Counting pairs by their shells: a lower bound on the ground-state energy of Ba³³⁺

In Ba³³⁺, 23 electrons move around a fixed nucleus of charge Z = 56. In atomic units their nonrelativistic Hamiltonian is H = Σ h_i + Σ 1/r_ij, with h = −½∇² − Z/r and the second sum over the 253 pairs. We bound the ground-state energy E in the continuum, by reducing H to a function of how many electrons are in each hydrogenic shell. Working is shown rounded, but the final bounds have been verified in exact and interval arithmetic. Bounds on E are rounded outwards, and the windows between them come from the printed numbers. Some other working uses unrounded values, so its last digits may not match, and a number printed as zero may only be small.

The shells K, L, M, N, O, … of h have n = 1, 2, 3, 4, 5, …, levels −1568/n², and room for 2n² electrons. An electron in the continuum has h ≥ 0, so it does no better than one in a high shell. Without any repulsion the lowest occupation is K²L⁸M¹³, with the energy −1568(2 + 8/4 + 13/9) = −8537. From above, the hydrogenic state 1s² 2s² 2p⁶ 3s² 3p⁶ 3d⁵ ⁶S adds a repulsion of 1506. Its orbitals do better with the separate charges 55.6 for 1s, 53.8 for 2s, 52 for 2p, 49.9 for 3s, 47.4 for 3p and 43.6 for 3d, made orthogonal in order of n, and give E ≤ −7138.

A constant repulsion for each type of pair
Name a pair's type A by its two shells, and let Π_A project on the antisymmetric pair states of that type. Let r_A be the largest eigenvalue of r₁₂ within A, and c_AB the norm of its block between A and B. If a state has parts a and b of those types, then with any positive weights y, 2|a||b| ≤ (y_B/y_A)|a|² + (y_A/y_B)|b|². So on any chosen set of types, the matrix of r₁₂ is at most Σ d_A Π_A, with d_A = r_A + Σ c_AB y_B/y_A summed over the other chosen types. Bazley's inequality says that 1/r₁₂ is at least the inverse of that matrix. So 1/r₁₂ ≥ Σ Π_A/d_A, and pairs of the other types keep no repulsion. Then E is at least the lowest energy of any occupation of the shells. Electrons beyond the shells of those types do best to fill the next shells in order, so we consider only occupations in which they do. Each type that we add raises the d of the others.

We quote r and c for Z = 1, rounded up, so that a pair's repulsion is Z/d. Roughly, r² is the sum of the two shells' mean square radii, and the root mean square radius of an s orbital is n√((5n² + 1)/2), or 1.73 for K, 6.48 for L, 14.4 for M and 25.5 for N. If only one occupation mattered, with p_A pairs of type A, the best y_A would be proportional to √p_A/d_A. For each try we optimize the weights against all occupations, to two digits and between 0.000001 and 1.

To choose which types to try at each step, we take the four lowest occupations, less any that lie above the lowest by more than 3% of the window between our two bounds. We rank the types that keep no repulsion in them by their total number of pairs divided by √(n⁴ + n′⁴), a rough measure of r for the shells n and n′. We try adding each of the top three, and the top two together, as far as there are that many. We stop when nothing is left to try, or when every try gains under 0.6% of the window (1.2% if it adds two types).

Start
Take the types that occur in K²L⁸M¹³.
type | r | c to the types above | y
KK | 2.19 | – | 0.44
KL | 6.27 | 0.64 | 0.94
LL | 9.71 | 0.25, 0.88 | 0.67
KM | 13.62 | 0.27, 1.82, 0.41 | 0.55
LM | 16.81 | 0.16, 0.42, 2.49, 0.71 | 1
MM | 23.32 | 0.05, 0.16, 1.26, 0.40, 2.76 | 0.61
The lowest occupation is K²L⁸M¹³, at −8537 + 56(1/4.71 + 16/8.81 + 28/16.31 + 26/19.18 + 104/21.02 + 78/29.87) = −7828. Next come K²L⁸M¹²N at −7801 and K²L⁸M¹¹N² at −7773. In K²L⁸M¹³ the couplings cost most for LM, whose d is 16.81 + (0.16·0.44 + 0.42·0.94 + 2.49·0.67 + 0.71·0.55 + 2.76·0.61)/1 = 21.02.

Step 1
When both of a type's shells are full, each of its pair states is occupied exactly once, so the mean eigenvalue of r₁₂ can replace the largest. That follows from keeping the block of r₁₂ as a matrix and using the convexity of 1/x. The means are 5.55 for KL and 7.72 for LL.

Some couplings are forbidden by the Pauli principle. In K²L⁸M¹³, a pair of type MM can't become LM. A pair's set of types may depend on the other electrons' shells, since those commute with everything that acts on the pair. So we can leave out any type for which they leave no room, and its coupling with it. An outer type then pays nothing for its coupling to a full inner shell, so the weights should fall steeply outwards, until an occupation with an inner hole comes down level with the lowest.
try | r | lowest occupations, within 2 | gain
use the means | – | K²L⁸M¹³ | 24
drop the forbidden couplings | – | K²L⁷M¹⁴ and K²L⁸M¹³ | 220
So we drop the forbidden couplings. The weights become 1 for KK, 0.0058 for KL, 0.0000084 for LL, 0.0013 for KM, 0.0000038 for LM and 0.000001 for MM. The lowest occupation is K²L⁷M¹⁴, at −8319 + 56(1/2.19 + 14/6.68 + 21/10.99 + 28/21.74 + 98/23.04 + 91/33.81) = −7608. Next come K²L⁸M¹³ at −7608 and K²L⁸M¹²N at −7594. In K²L⁷M¹⁴ the couplings cost most for LM, whose d is 16.81 + (2.49·0.0000084 + 2.76·0.000001)/0.0000038 = 23.04.

Step 2
In K²L⁸M¹²N, the pairs that keep no repulsion are 2 KN, 8 LN and 12 MN.
try | r | lowest occupations, within 2 | gain
add KN | 24.07 | K²L⁸M¹³ and K²L⁷M¹⁴ | 0
add LN | 26.99 | K²L⁸M¹³ and K²L⁷M¹⁴ | 0
add MN | 33.43 | K²L⁸M¹³ and K²L⁷M¹⁴ | −1
add LN and MN | 26.99 and 33.43 | K²L⁸M¹³ and K²L⁷M¹⁴ | −1
use the means | – | K²L⁸M¹³ and K²L⁷M¹⁴ | 28
A negative gain comes only from our limits on the weights, since a new type with y → 0 would cost nothing. So we use the means. The weights become 1 for KK, 0.0041 for KL, 0.0000044 for LL, 0.0013 for KM, 0.0000027 for LM and 0.000001 for MM. The lowest occupation is K²L⁸M¹³, at −8537 + 56(1/2.19 + 16/6.13 + 28/9.53 + 26/13.62 + 104/17.83 + 78/23.32) = −7580. Next come K²L⁷M¹⁴ at −7580 and K²L⁸M¹²N at −7566. In K²L⁸M¹³ the couplings cost most for LL, whose d is 7.72 + (2.49·0.0000027 + 1.26·0.000001)/0.0000044 = 9.53.

The proof
These are the types that we have chosen.
type | r | c to the types above | y
KK | 2.19 | – | 1
KL | 6.27 | 0.64 | 0.0041
LL | 9.71 | 0.25, 0.88 | 0.0000044
KM | 13.62 | 0.27, 1.82, 0.41 | 0.0013
LM | 16.81 | 0.16, 0.42, 2.49, 0.71 | 0.0000027
MM | 23.32 | 0.05, 0.16, 1.26, 0.40, 2.76 | 0.000001
There are finitely many occupations to compare, and K²L⁸M¹³ is the lowest of them all. So −7580 ≤ E ≤ −7138, a window of 442.

Where the repulsion went
The hydrogenic state's repulsion is 1506. Replacing ⟨1/r₁₂⟩ by 1/⟨r₁₂⟩ in each of its pair states leaves 1222. Using one distance for each type leaves 1031. Paying for the couplings leaves 957.

A second case, with the same method and notation
In Ba³⁰⁺, 26 electrons move around a fixed nucleus of charge Z = 56. In atomic units their nonrelativistic Hamiltonian is H = Σ h_i + Σ 1/r_ij, with h = −½∇² − Z/r and the second sum over the 325 pairs. We bound the ground-state energy E in the continuum, by reducing H to a function of how many electrons are in each hydrogenic shell.

The shells K, L, M, N, O, … of h have n = 1, 2, 3, 4, 5, …, levels −1568/n², and room for 2n² electrons. Without any repulsion the lowest occupation is K²L⁸M¹⁶, with the energy −1568(2 + 8/4 + 16/9) = −9060. From above, the hydrogenic state 1s² 2s² 2p⁶ 3s² 3p⁶ 3d⁸ ³F adds a repulsion of 1865. Its orbitals do better with the separate charges 55.6 for 1s, 53.7 for 2s, 51.9 for 2p, 49.4 for 3s, 46.7 for 3p and 42.3 for 3d, made orthogonal in order of n, and give E ≤ −7350.

We quote r and c for Z = 1, rounded up, so that a pair's repulsion is Z/d. Roughly, r² is the sum of the two shells' mean square radii, and the root mean square radius of an s orbital is n√((5n² + 1)/2), or 1.73 for K, 6.48 for L, 14.4 for M and 25.5 for N.

Start
Take the types that occur in K²L⁸M¹⁶.
type | r | c to the types above | y
KK | 2.19 | – | 0.38
KL | 6.27 | 0.64 | 0.81
LL | 9.71 | 0.25, 0.88 | 0.55
KM | 13.62 | 0.27, 1.82, 0.41 | 0.56
LM | 16.81 | 0.16, 0.42, 2.49, 0.71 | 0.99
MM | 23.32 | 0.05, 0.16, 1.26, 0.40, 2.76 | 0.7
The lowest occupation is K²L⁸M¹⁶, at −9060 + 56(1/4.82 + 16/9.08 + 28/17.68 + 32/18.59 + 128/20.95 + 120/28.75) = −8188. Next come K²L⁸M¹⁵N at −8169 and K²L⁸M¹⁴N² at −8147. In K²L⁸M¹⁶ the couplings cost most for LM, whose d is 16.81 + (0.16·0.38 + 0.42·0.81 + 2.49·0.55 + 0.71·0.56 + 2.76·0.7)/0.99 = 20.95.

Step 1
In K²L⁸M¹⁵N, the pairs that keep no repulsion are 2 KN, 8 LN and 15 MN.

When both of a type's shells are full, each of its pair states is occupied exactly once, so the mean eigenvalue of r₁₂ can replace the largest. The means are 5.55 for KL and 7.72 for LL.

Some couplings are forbidden by the Pauli principle. In K²L⁸M¹⁶, a pair of type MM can't become LM.
try | r | lowest occupations, within 2 | gain
add KN | 24.07 | K²L⁸M¹⁶ | 0
add LN | 26.99 | K²L⁸M¹⁶ | 0
add MN | 33.43 | K²L⁸M¹⁶ | 0
add LN and MN | 26.99 and 33.43 | K²L⁸M¹⁶ | 0
use the means | – | K²L⁸M¹⁶ | 21
drop the forbidden couplings | – | K²L⁸M¹⁶ and K²L⁷M¹⁷ | 242
So we drop the forbidden couplings. The weights become 1 for KK, 0.0043 for KL, 0.0000043 for LL, 0.0014 for KM, 0.0000029 for LM and 0.000001 for MM. The lowest occupation is K²L⁸M¹⁶, at −9060 + 56(1/2.19 + 16/6.86 + 28/11.68 + 32/13.62 + 128/17.76 + 120/23.32) = −7946. Next come K²L⁷M¹⁷ at −7946 and K²L⁸M¹⁵N at −7939. In K²L⁸M¹⁶ the couplings cost most for LL, whose d is 9.71 + (2.49·0.0000029 + 1.26·0.000001)/0.0000043 = 11.68.

Step 2
In K²L⁸M¹⁵N, the pairs that keep no repulsion are 2 KN, 8 LN and 15 MN.
try | r | lowest occupations, within 2 | gain
add KN | 24.07 | K²L⁸M¹⁶ and K²L⁷M¹⁷ | 0
add LN | 26.99 | K²L⁷M¹⁷ and K²L⁸M¹⁶ | −1
add MN | 33.43 | K²L⁸M¹⁶ and K²L⁷M¹⁷ | −1
add LN and MN | 26.99 and 33.43 | K²L⁸M¹⁶ and K²L⁷M¹⁷ | −1
use the means | – | K²L⁷M¹⁷ and K²L⁸M¹⁶ | 23
A negative gain comes only from our limits on the weights, since a new type with y → 0 would cost nothing. So we use the means. The weights become 1 for KK, 0.0032 for KL, 0.0000026 for LL, 0.0013 for KM, 0.000002 for LM and 0.000001 for MM. The lowest occupation is K²L⁷M¹⁷, at −8842 + 56(1/2.19 + 14/7.01 + 21/11.63 + 34/18.10 + 119/21.43 + 136/28.84) = −7923. Next come K²L⁸M¹⁶ at −7923 and K²L⁸M¹⁵N at −7915. In K²L⁷M¹⁷ the couplings cost most for LM, whose d is 16.81 + (2.49·0.0000026 + 2.76·0.000001)/0.000002 = 21.43.

Step 3
In K²L⁸M¹⁵N, the pairs that keep no repulsion are 2 KN, 8 LN and 15 MN.
try | r | lowest occupations, within 2 | gain
add KN | 24.07 | K²L⁸M¹⁶ and K²L⁷M¹⁷ | 0
add LN | 26.99 | K²L⁷M¹⁷ and K²L⁸M¹⁶ | −1
add MN | 33.43 | K²L⁸M¹⁶ and K²L⁷M¹⁷ | −1
add LN and MN | 26.99 and 33.43 | K²L⁷M¹⁷ and K²L⁸M¹⁶ | −1
Nothing here helps, so we stop.

The proof
These are the types that we have chosen.
type | r | c to the types above | y
KK | 2.19 | – | 1
KL | 6.27 | 0.64 | 0.0032
LL | 9.71 | 0.25, 0.88 | 0.0000026
KM | 13.62 | 0.27, 1.82, 0.41 | 0.0013
LM | 16.81 | 0.16, 0.42, 2.49, 0.71 | 0.000002
MM | 23.32 | 0.05, 0.16, 1.26, 0.40, 2.76 | 0.000001
There are finitely many occupations to compare, and K²L⁷M¹⁷ is the lowest of them all. So −7923 ≤ E ≤ −7350, a window of 573.

Where the repulsion went
The hydrogenic state's repulsion is 1865. Replacing ⟨1/r₁₂⟩ by 1/⟨r₁₂⟩ in each of its pair states leaves 1517. Using one distance for each type leaves 1236. Paying for the couplings leaves 1137.

A third case, with the same method and notation
In Ba²³⁺, 33 electrons move around a fixed nucleus of charge Z = 56. In atomic units their nonrelativistic Hamiltonian is H = Σ h_i + Σ 1/r_ij, with h = −½∇² − Z/r and the second sum over the 528 pairs. We bound the ground-state energy E in the continuum, by reducing H to a function of how many electrons are in each hydrogenic shell.

The shells K, L, M, N, O, … of h have n = 1, 2, 3, 4, 5, …, levels −1568/n², and room for 2n² electrons. Without any repulsion the lowest occupation is K²L⁸M¹⁸N⁵, with the energy −1568(2 + 8/4 + 18/9 + 5/16) = −9898. From above, the hydrogenic state 1s² 2s² 2p⁶ 3s² 3p⁶ 3d¹⁰ 4s² 4p³ ⁴S° adds a repulsion of 2534. Its orbitals do better with the separate charges 55.5 for 1s, 53.6 for 2s, 51.8 for 2p, 49.9 for 3s, 46.6 for 3p, 41.1 for 3d, 44.3 for 4s and 40.7 for 4p, made orthogonal in order of n, and give E ≤ −7623.

We quote r and c for Z = 1, rounded up, so that a pair's repulsion is Z/d. Roughly, r² is the sum of the two shells' mean square radii, and the root mean square radius of an s orbital is n√((5n² + 1)/2), or 1.73 for K, 6.48 for L, 14.4 for M, 25.5 for N and 39.7 for O.

Start
Take the types that occur in K²L⁸M¹⁸N⁵.
type | r | c to the types above | y
KK | 2.19 | – | 0.37
KL | 6.27 | 0.64 | 0.78
LL | 9.71 | 0.25, 0.88 | 0.5
KM | 13.62 | 0.27, 1.82, 0.41 | 0.57
LM | 16.81 | 0.16, 0.42, 2.49, 0.71 | 0.99
MM | 23.32 | 0.05, 0.16, 1.26, 0.40, 2.76 | 0.72
KN | 24.07 | 0.17, 0.77, 0.20, 3.78, 0.36, 0.16 | 0.09
LN | 26.99 | 0.10, 0.24, 1.05, 0.44, 3.80, 1.84, 0.73 | 0.17
MN | 33.43 | 0.05, 0.12, 0.78, 0.21, 1.65, 5.37, 0.30, 2.25 | 0.32
NN | 42.95 | 0.02, 0.05, 0.26, 0.11, 0.64, 3.13, 0.25, 1.17, 5.63 | 0.015
The lowest occupation is K²L⁸M¹⁸N⁵, at −9898 + 56(1/4.95 + 16/9.34 + 28/19.38 + 36/19.23 + 144/22.10 + 153/31.41 + 10/64.22 + 40/67.52 + 90/54.10 + 10/386.24) = −8831. Next come K²L⁸M¹⁸N⁴O at −8823 and K²L⁸M¹⁸N³O² at −8815. In K²L⁸M¹⁸N⁵ the couplings cost most for LM, whose d is 16.81 + (0.16·0.37 + 0.42·0.78 + 2.49·0.5 + 0.71·0.57 + 2.76·0.72 + 0.36·0.09 + 3.80·0.17 + 1.65·0.32 + 0.64·0.015)/0.99 = 22.10.

Step 1
In K²L⁸M¹⁸N⁴O, the pairs that keep no repulsion are 2 KO, 8 LO, 18 MO and 4 NO.

When both of a type's shells are full, each of its pair states is occupied exactly once, so the mean eigenvalue of r₁₂ can replace the largest. The means are 5.55 for KL, 7.72 for LL, 11.62 for KM, 12.74 for LM and 16.51 for MM.

Some couplings are forbidden by the Pauli principle. In K²L⁸M¹⁸N⁵, a pair of type NN can't become MN.
try | r | lowest occupations, within 3 | gain
add LO | 40.34 | K²L⁸M¹⁸N⁵ | 0
add MO | 46.49 | K²L⁸M¹⁸N⁵ | 0
add NO | 56.08 | K²L⁸M¹⁸N⁵ | 0
add LO and MO | 40.34 and 46.49 | K²L⁸M¹⁸N⁵ | 0
use the means | – | K²L⁸M¹⁷N⁶ | 63
drop the forbidden couplings | – | K²L⁸M¹⁷N⁴O², K²L⁸M¹⁷N⁵O, K²L⁷M¹⁷N⁷ and 3 more | 336
So we drop the forbidden couplings. The weights become 1 for KK, 0.018 for KL, 0.000069 for LL, 0.0054 for KM, 0.000043 for LM, 0.000016 for MM, 0.00096 for KN, 0.0000091 for LN, 0.0000071 for MN and 0.000001 for NN. The lowest occupation is K²L⁸M¹⁷N⁴O², at −9751 + 56(1/2.19 + 16/6.86 + 28/11.48 + 34/14.29 + 136/18.93 + 136/25.90 + 8/45.33 + 32/46.83 + 68/46.32 + 6/82.92) = −8494. Next come K²L⁸M¹⁷N⁵O at −8494 and K²L⁷M¹⁷N⁷ at −8494. In K²L⁸M¹⁷N⁴O² the couplings cost most for LM, whose d is 16.81 + (2.76·0.000016 + 3.80·0.0000091 + 1.65·0.0000071 + 0.64·0.000001)/0.000043 = 18.93.

Step 2
In K²L⁸M¹⁷N⁴O², the pairs that keep no repulsion are 4 KO, 16 LO, 34 MO, 8 NO and 1 OO.
try | r | lowest occupations, within 3 | gain
add LO | 40.34 | K²L⁷M¹⁷N⁷, K²L⁸M¹⁷N⁵O, K²L⁸M¹⁷N⁶ and 2 more | 0
add MO | 46.49 | K²L⁸M¹⁷N⁶, K²L⁷M¹⁷N⁷, K²L⁸M¹⁷N⁵O and 2 more | 0
add NO | 56.08 | K²L⁸M¹⁷N⁵O, K²L⁷M¹⁷N⁷, K²L⁸M¹⁷N⁴O² and 5 more | 0
add LO and MO | 40.34 and 46.49 | K²L⁷M¹⁷N⁷, K²L⁸M¹⁷N⁵O, K²L⁸M¹⁷N⁶ and 2 more | 0
use the means | – | K²L⁸M¹⁷N⁴O², K²L⁸M¹⁷N⁵O, K²L⁷M¹⁷N⁷ and 3 more | 25
So we use the means. The weights become 1 for KK, 0.014 for KL, 0.000041 for LL, 0.0049 for KM, 0.000029 for LM, 0.000015 for MM, 0.00095 for KN, 0.0000062 for LN, 0.0000066 for MN and 0.000001 for NN. The lowest occupation is K²L⁸M¹⁷N⁴O², at −9751 + 56(1/2.19 + 16/6.24 + 28/9.77 + 34/14.35 + 136/19.45 + 136/25.89 + 8/43.57 + 32/47.35 + 68/46.49 + 6/80.11) = −8469. Next come K²L⁸M¹⁷N⁵O at −8469 and K²L⁷M¹⁷N⁷ at −8469. In K²L⁸M¹⁷N⁴O² the couplings cost most for LM, whose d is 16.81 + (2.76·0.000015 + 3.80·0.0000062 + 1.65·0.0000066 + 0.64·0.000001)/0.000029 = 19.45.

Step 3
In K²L⁸M¹⁷N⁴O², the pairs that keep no repulsion are 4 KO, 16 LO, 34 MO, 8 NO and 1 OO.
try | r | lowest occupations, within 3 | gain
add LO | 40.34 | K²L⁸M¹⁷N⁵O, K²L⁷M¹⁷N⁷, K²L⁸M¹⁷N⁴O² and 3 more | 0
add MO | 46.49 | K²L⁷M¹⁷N⁷, K²L⁸M¹⁷N⁵O, K²L⁸M¹⁷N⁶ and 2 more | 0
add NO | 56.08 | K²L⁷M¹⁷N⁷, K²L⁸M¹⁷N⁴O², K²L⁸M¹⁷N⁵O and 5 more | 0
add LO and MO | 40.34 and 46.49 | K²L⁷M¹⁷N⁷, K²L⁸M¹⁷N⁵O, K²L⁸M¹⁷N⁶ and 2 more | 0
The gain is small, so we stop.

The proof
These are the types that we have chosen.
type | r | c to the types above | y
KK | 2.19 | – | 1
KL | 6.27 | 0.64 | 0.014
LL | 9.71 | 0.25, 0.88 | 0.000041
KM | 13.62 | 0.27, 1.82, 0.41 | 0.0049
LM | 16.81 | 0.16, 0.42, 2.49, 0.71 | 0.000029
MM | 23.32 | 0.05, 0.16, 1.26, 0.40, 2.76 | 0.000015
KN | 24.07 | 0.17, 0.77, 0.20, 3.78, 0.36, 0.16 | 0.00095
LN | 26.99 | 0.10, 0.24, 1.05, 0.44, 3.80, 1.84, 0.73 | 0.0000062
MN | 33.43 | 0.05, 0.12, 0.78, 0.21, 1.65, 5.37, 0.30, 2.25 | 0.0000066
NN | 42.95 | 0.02, 0.05, 0.26, 0.11, 0.64, 3.13, 0.25, 1.17, 5.63 | 0.000001
There are finitely many occupations to compare, and K²L⁸M¹⁷N⁴O² is the lowest of them all. So −8469 ≤ E ≤ −7623, a window of 846.

Where the repulsion went
The hydrogenic state's repulsion is 2534. Replacing ⟨1/r₁₂⟩ by 1/⟨r₁₂⟩ in each of its pair states leaves 2060. Using one distance for each type leaves 1986. Paying for the couplings leaves 1840. The occupation K²L⁸M¹⁷N⁴O² then lies another 411 below K²L⁸M¹⁸N⁵.

A fourth case, with the same method and notation
In Ba²⁰⁺, 36 electrons move around a fixed nucleus of charge Z = 56. In atomic units their nonrelativistic Hamiltonian is H = Σ h_i + Σ 1/r_ij, with h = −½∇² − Z/r and the second sum over the 630 pairs. We bound the ground-state energy E in the continuum, by reducing H to a function of how many electrons are in each hydrogenic shell.

The shells K, L, M, N, O, … of h have n = 1, 2, 3, 4, 5, …, levels −1568/n², and room for 2n² electrons. Without any repulsion the lowest occupation is K²L⁸M¹⁸N⁸, with the energy −1568(2 + 8/4 + 18/9 + 8/16) = −10192. From above, the hydrogenic state 1s² 2s² 2p⁶ 3s² 3p⁶ 3d¹⁰ 4s² 4p⁶ ¹S adds a repulsion of 2808. Its orbitals do better with the separate charges 55.5 for 1s, 53.6 for 2s, 51.8 for 2p, 49.8 for 3s, 46.9 for 3p, 41 for 3d, 43.9 for 4s and 40.4 for 4p, made orthogonal in order of n, and give E ≤ −7692.

Start
Take the types that occur in K²L⁸M¹⁸N⁸.
type | r | c to the types above | y
KK | 2.19 | – | 0.38
KL | 6.27 | 0.64 | 0.81
LL | 9.71 | 0.25, 0.88 | 0.5
KM | 13.62 | 0.27, 1.82, 0.41 | 0.57
LM | 16.81 | 0.16, 0.42, 2.49, 0.71 | 1
MM | 23.32 | 0.05, 0.16, 1.26, 0.40, 2.76 | 0.7
KN | 24.07 | 0.17, 0.77, 0.20, 3.78, 0.36, 0.16 | 0.16
LN | 26.99 | 0.10, 0.24, 1.05, 0.44, 3.80, 1.84, 0.73 | 0.29
MN | 33.43 | 0.05, 0.12, 0.78, 0.21, 1.65, 5.37, 0.30, 2.25 | 0.46
NN | 42.95 | 0.02, 0.05, 0.26, 0.11, 0.64, 3.13, 0.25, 1.17, 5.63 | 0.092
The lowest occupation is K²L⁸M¹⁸N⁸, at −10192 + 56(1/5.01 + 16/9.36 + 28/19.98 + 36/19.95 + 144/22.77 + 153/33.44 + 16/47.74 + 64/52.35 + 144/49.20 + 28/108.61) = −9030. Next come K²L⁸M¹⁸N⁷O at −9029 and K²L⁸M¹⁸N⁶O² at −9029. In K²L⁸M¹⁸N⁸ the couplings cost most for LM, whose d is 16.81 + (0.16·0.38 + 0.42·0.81 + 2.49·0.5 + 0.71·0.57 + 2.76·0.7 + 0.36·0.16 + 3.80·0.29 + 1.65·0.46 + 0.64·0.092)/1 = 22.77.

Step 1
In K²L⁸M¹⁸N⁷O, the pairs that keep no repulsion are 2 KO, 8 LO, 18 MO and 7 NO.

When both of a type's shells are full, each of its pair states is occupied exactly once, so the mean eigenvalue of r₁₂ can replace the largest. The means are 5.55 for KL, 7.72 for LL, 11.62 for KM, 12.74 for LM and 16.51 for MM.

Some couplings are forbidden by the Pauli principle. In K²L⁸M¹⁸N⁸, a pair of type NN can't become MN.
try | r | lowest occupations, within 3 | gain
add LO | 40.34 | K²L⁸M¹⁸N⁸, K²L⁸M¹⁸N⁷O, K²L⁸M¹⁸N⁶O² and 1 more | 0
add MO | 46.49 | K²L⁸M¹⁸N⁸, K²L⁸M¹⁸N⁷O, K²L⁸M¹⁸N⁶O² and 1 more | 0
add NO | 56.08 | K²L⁸M¹⁸N⁸, K²L⁸M¹⁸N⁷O, K²L⁸M¹⁸N⁶O² and 1 more | 0
add LO and MO | 40.34 and 46.49 | K²L⁸M¹⁸N⁸, K²L⁸M¹⁸N⁷O, K²L⁸M¹⁸N⁶O² and 1 more | 0
use the means | – | K²L⁸M¹⁷N⁸O, K²L⁸M¹⁷N⁹, K²L⁸M¹⁷N⁷O² and 1 more | 68
drop the forbidden couplings | – | K²L⁸M¹⁷N⁴O⁵, K²L⁷M¹⁷N¹⁰, K²L⁸M¹⁷N³O⁶ and 3 more | 341
So we drop the forbidden couplings. The weights become 1 for KK, 0.014 for KL, 0.000042 for LL, 0.0042 for KM, 0.000026 for LM, 0.000011 for MM, 0.00084 for KN, 0.0000057 for LN, 0.0000049 for MN and 0.000001 for NN. The lowest occupation is K²L⁸M¹⁷N⁴O⁵, at −9939 + 56(1/2.19 + 16/6.86 + 28/11.49 + 34/14.38 + 136/19.15 + 136/26.00 + 8/42.97 + 32/46.46 + 68/46.63 + 6/70.54) = −8688. Next come K²L⁷M¹⁷N¹⁰ at −8688 and K²L⁸M¹⁷N³O⁶ at −8688. In K²L⁸M¹⁷N⁴O⁵ the couplings cost most for LM, whose d is 16.81 + (2.76·0.000011 + 3.80·0.0000057 + 1.65·0.0000049 + 0.64·0.000001)/0.000026 = 19.15.

Step 2
In K²L⁸M¹⁷N⁴O⁵, the pairs that keep no repulsion are 10 KO, 40 LO, 85 MO, 20 NO and 10 OO.
try | r | lowest occupations, within 3 | gain
add LO | 40.34 | K²L⁷M¹⁷N¹⁰, K²L⁸M¹⁷N⁶O³, K²L⁸M¹⁷N⁷O² and 4 more | 7
add MO | 46.49 | K²L⁸M¹⁷N⁷O², K²L⁷M¹⁷N¹⁰, K²L⁸M¹⁷N⁸O and 3 more | 10
add NO | 56.08 | K²L⁸M¹⁷N⁶O³, K²L⁸M¹⁷N⁷O², K²L⁸M¹⁷N⁵O⁴ and 8 more | 3
add LO and MO | 40.34 and 46.49 | K²L⁸M¹⁷N⁷O², K²L⁷M¹⁷N¹⁰, K²L⁸M¹⁷N⁸O and 3 more | 10
use the means | – | K²L⁷M¹⁷N¹⁰, K²L⁸M¹⁷N³O⁶, K²L⁸M¹⁷N²O⁷ and 4 more | 26
So we use the means. The weights become 1 for KK, 0.011 for KL, 0.000025 for LL, 0.0039 for KM, 0.000016 for LM, 0.0000087 for MM, 0.00084 for KN, 0.0000039 for LN, 0.0000043 for MN and 0.000001 for NN. The lowest occupation is K²L⁷M¹⁷N¹⁰, at −9822 + 56(1/2.20 + 14/6.98 + 21/11.61 + 34/19.57 + 119/23.61 + 136/32.23 + 20/51.72 + 70/52.09 + 170/53.78 + 45/81.96) = −8662. Next come K²L⁸M¹⁷N³O⁶ at −8662 and K²L⁸M¹⁷N²O⁷ at −8662. In K²L⁷M¹⁷N¹⁰ the couplings cost most for LM, whose d is 16.81 + (2.49·0.000025 + 2.76·0.0000087 + 3.80·0.0000039 + 1.65·0.0000043 + 0.64·0.000001)/0.000016 = 23.61.

Step 3
In K²L⁸M¹⁷N³O⁶, the pairs that keep no repulsion are 12 KO, 48 LO, 102 MO, 18 NO and 15 OO.
try | r | lowest occupations, within 3 | gain
add LO | 40.34 | K²L⁸M¹⁷N⁶O³, K²L⁷M¹⁷N¹⁰, K²L⁸M¹⁷N⁵O⁴ and 3 more | 6
add MO | 46.49 | K²L⁷M¹⁷N¹⁰, K²L⁸M¹⁷N⁷O², K²L⁸M¹⁷N⁶O³ and 3 more | 8
add NO | 56.08 | K²L⁷M¹⁷N¹⁰, K²L⁸M¹⁷N²O⁷, K²L⁸M¹⁷NO⁸ and 7 more | 1
add LO and MO | 40.34 and 46.49 | K²L⁸M¹⁷N⁷O², K²L⁷M¹⁷N¹⁰, K²L⁸M¹⁷N⁸O and 3 more | 8
Going by the gain for each type added, we add MO. Of the chosen types, it couples most to MN (c = 6.73) and NN (c = 4.39). The weights become 1 for KK, 0.016 for KL, 0.000056 for LL, 0.0059 for KM, 0.000039 for LM, 0.000021 for MM, 0.0018 for KN, 0.000013 for LN, 0.000012 for MN, 0.0000029 for NN and 0.000001 for MO. The lowest occupation is K²L⁷M¹⁷N¹⁰, at −9822 + 56(1/2.20 + 14/7.03 + 21/11.88 + 34/19.72 + 119/23.72 + 136/33.19 + 20/43.32 + 70/45.39 + 170/52.55 + 45/81.61) = −8655. Next come K²L⁸M¹⁷N⁷O² at −8654 and K²L⁸M¹⁷N⁶O³ at −8654.

Step 4
In K²L⁸M¹⁷N⁷O², the pairs that keep no repulsion are 4 KO, 16 LO, 14 NO and 1 OO.
try | r | lowest occupations, within 3 | gain
add KO | 37.54 | K²L⁸M¹⁷N⁷O², K²L⁷M¹⁷N¹⁰, K²L⁸M¹⁷N⁶O³ and 4 more | 0
add LO | 40.34 | K²L⁸M¹⁷N⁷O², K²L⁷M¹⁷N¹⁰, K²L⁸M¹⁷N⁸O and 3 more | 0
add NO | 56.08 | K²L⁷M¹⁷N¹⁰, K²L⁸M¹⁷N⁷O², K²L⁸M¹⁷N⁶O³ and 5 more | 0
add LO and NO | 40.34 and 56.08 | K²L⁷M¹⁷N¹⁰, K²L⁸M¹⁷N⁷O², K²L⁸M¹⁷N⁸O and 4 more | 0
The gain is small, so we stop.

The proof
These are the types that we have chosen.
type | r | c to the types above | y
KK | 2.19 | – | 1
KL | 6.27 | 0.64 | 0.016
LL | 9.71 | 0.25, 0.88 | 0.000056
KM | 13.62 | 0.27, 1.82, 0.41 | 0.0059
LM | 16.81 | 0.16, 0.42, 2.49, 0.71 | 0.000039
MM | 23.32 | 0.05, 0.16, 1.26, 0.40, 2.76 | 0.000021
KN | 24.07 | 0.17, 0.77, 0.20, 3.78, 0.36, 0.16 | 0.0018
LN | 26.99 | 0.10, 0.24, 1.05, 0.44, 3.80, 1.84, 0.73 | 0.000013
MN | 33.43 | 0.05, 0.12, 0.78, 0.21, 1.65, 5.37, 0.30, 2.25 | 0.000012
NN | 42.95 | 0.02, 0.05, 0.26, 0.11, 0.64, 3.13, 0.25, 1.17, 5.63 | 0.0000029
MO | 46.49 | 0.03, 0.09, 0.47, 0.14, 0.90, 2.18, 0.19, 1.77, 6.73, 4.39 | 0.000001
There are finitely many occupations to compare, and K²L⁷M¹⁷N¹⁰ is the lowest of them all. So −8655 ≤ E ≤ −7692, a window of 963.

Where the repulsion went
The hydrogenic state's repulsion is 2808. Replacing ⟨1/r₁₂⟩ by 1/⟨r₁₂⟩ in each of its pair states leaves 2279. Using one distance for each type leaves 2163. Paying for the couplings leaves 1951. The occupation K²L⁷M¹⁷N¹⁰ then lies another 414 below K²L⁸M¹⁸N⁸.